Three strictly correlated electrons in a nanocrystal of 9 cubes

In continuous space, the density ρ is constant on unit cubes, listed with their lowest corners: A (0,0,0) 0.2, B (1,0,0) 0.3, C (0,1,0) 0.2, D (1,1,0) 0.75, E (0,0,1) 0.2, F (1,0,1) 0.75, G (0,1,1) 0.15, H (1,1,1) 0.3, J (1,2,1) 0.15. Pairs at distance d repel with w = 1/d. V is the least mean repulsion of any plan, a joint distribution of the 3 positions with density ρ.

Bounds on V are rounded outwards (lower ones down, upper ones up). Gaps come from the printed numbers.

With ∫rρ = (3.75, 3.2, 3.05) and ∫r²ρ = 14.300, the mean d² of a pair is at most (14.300 − 33.605/3) ≈ 3.098, which would need a fixed centre of mass. As w is falling and convex in d², V ≥ 1.704.

A plan on cell centres becomes a continuous one, with the same distances, when all particles slide together across their cells. This one gives V ≤ 2.174:
probability | cells | d² | repulsion, rounded
0.2 | ADF | 2, 2, 2 | 0.7071 + 0.7071 + 0.7071 = 2.1213
0.05 | BCH | 2, 2, 2 | 0.7071 + 0.7071 + 0.7071 = 2.1213
0.05 | BDF | 1, 1, 2 | 1.0000 + 1.0000 + 0.7071 = 2.7071
0.2 | BEH | 2, 2, 2 | 0.7071 + 0.7071 + 0.7071 = 2.1213
0.15 | CDF | 1, 3, 2 | 1.0000 + 0.5774 + 0.7071 = 2.2845
0.15 | DFG | 2, 2, 2 | 0.7071 + 0.7071 + 0.7071 = 2.1213
0.05 | DFH | 2, 1, 1 | 0.7071 + 1.0000 + 1.0000 = 2.7071
0.15 | DFJ | 2, 2, 4 | 0.7071 + 0.7071 + 0.5000 = 1.9142

For a lower bound, take any plan and round each coordinate up or down at random, independently and without bias, to a mesh of spacing h. That adds a variance of h²/6 on average, so if w″ ≤ κ the repulsion rises by at most κh²/6 for each pair and axis, or 3κh²/2 in all. Lowering 1/d to (3c² − d²)/(2c³) for d < c makes κ = 2/c³. Whatever the plan, each cell's weight goes equally to its corners, giving node occupations m. So for any potential u on the nodes, the rounded plan costs at least the mesh bound, Σmu + min(repulsion − Σu), minimized over all their configurations. For h = 1 and c = 2, with an optimal u rounded:
y = 0, z = 0, x = 0, 1, 2: m = 0.025, 0.0625, 0.0375; u = 0.184, 0.317, 0.281
y = 1, z = 0, x = 0, 1, 2: m = 0.05, 0.18125, 0.13125; u = 0.262, 0.456, 0.396
y = 2, z = 0, x = 0, 1, 2: m = 0.025, 0.11875, 0.09375; u = 0.184, 0.323, 0.287
y = 0, z = 1, x = 0, 1, 2: m = 0.05, 0.18125, 0.13125; u = 0.262, 0.456, 0.396
y = 1, z = 1, x = 0, 1, 2: m = 0.09375, 0.35625, 0.2625; u = 0.359, 0.665, 0.559
y = 2, z = 1, x = 0, 1, 2: m = 0.04375, 0.19375, 0.15; u = 0.269, 0.462, 0.402
y = 3, z = 1, x = 1, 2: m = 0.01875, 0.01875; u = 0.143, 0.078
y = 0, z = 2, x = 0, 1, 2: m = 0.025, 0.11875, 0.09375; u = 0.184, 0.323, 0.287
y = 1, z = 2, x = 0, 1, 2: m = 0.04375, 0.175, 0.13125; u = 0.269, 0.462, 0.402
y = 2, z = 2, x = 0, 1, 2: m = 0.01875, 0.075, 0.05625; u = 0.191, 0.323, 0.287
y = 3, z = 2, x = 1, 2: m = 0.01875, 0.01875; u = 0.076, 0
Rounded down, Σmu is 1.2439 and the minimum is 0.2354, with particles at (1, 1, 0), (2, 1, 1) and (0, 1, 2).

Finer meshes, with upper bounds from sliding plans across cells of side h (the best of which stands for V in gap/V), give
h | nodes | c | mesh bound | 3κh²/2, rounded up | V ≥ | V ≤ | gap/V | time
1 | 31 | 2 | 1.479 | 0.375 | 1.104 | 2.174 | 58% | 0.02 s
1/2 | 143 | 1.7 | 1.691 | 0.153 | 1.538 | 1.891 | 19% | 0.4 s
1/3 | 391 | 1.6 | 1.745 | 0.082 | 1.663 | 1.852 | 10% | 7 s
None of these lower bounds beats the first one, from the moments.

Averages over the finest plan (uncertified):
one electron in | the others' centre | nearest neighbour
A, around (0.5, 0.5, 0.5) | (1.6, 1.2, 1.2) | 1.6
B, around (1.5, 0.5, 0.5) | (1.2, 1.4, 1.3) | 1.4
C, around (0.5, 1.5, 0.5) | (1.5, 0.8, 1.2) | 1.5
D, around (1.5, 1.5, 0.5) | (1.1, 0.8, 1.3) | 1.4
E, around (0.5, 0.5, 1.5) | (1.5, 1.3, 0.8) | 1.6
F, around (1.5, 0.5, 1.5) | (1.1, 1.4, 0.8) | 1.4
G, around (0.5, 1.5, 1.5) | (1.6, 0.9, 0.8) | 1.6
H, around (1.5, 1.5, 1.5) | (1.2, 0.8, 0.7) | 1.4
J, around (1.5, 2.5, 1.5) | (1.3, 0.7, 1.0) | 1.8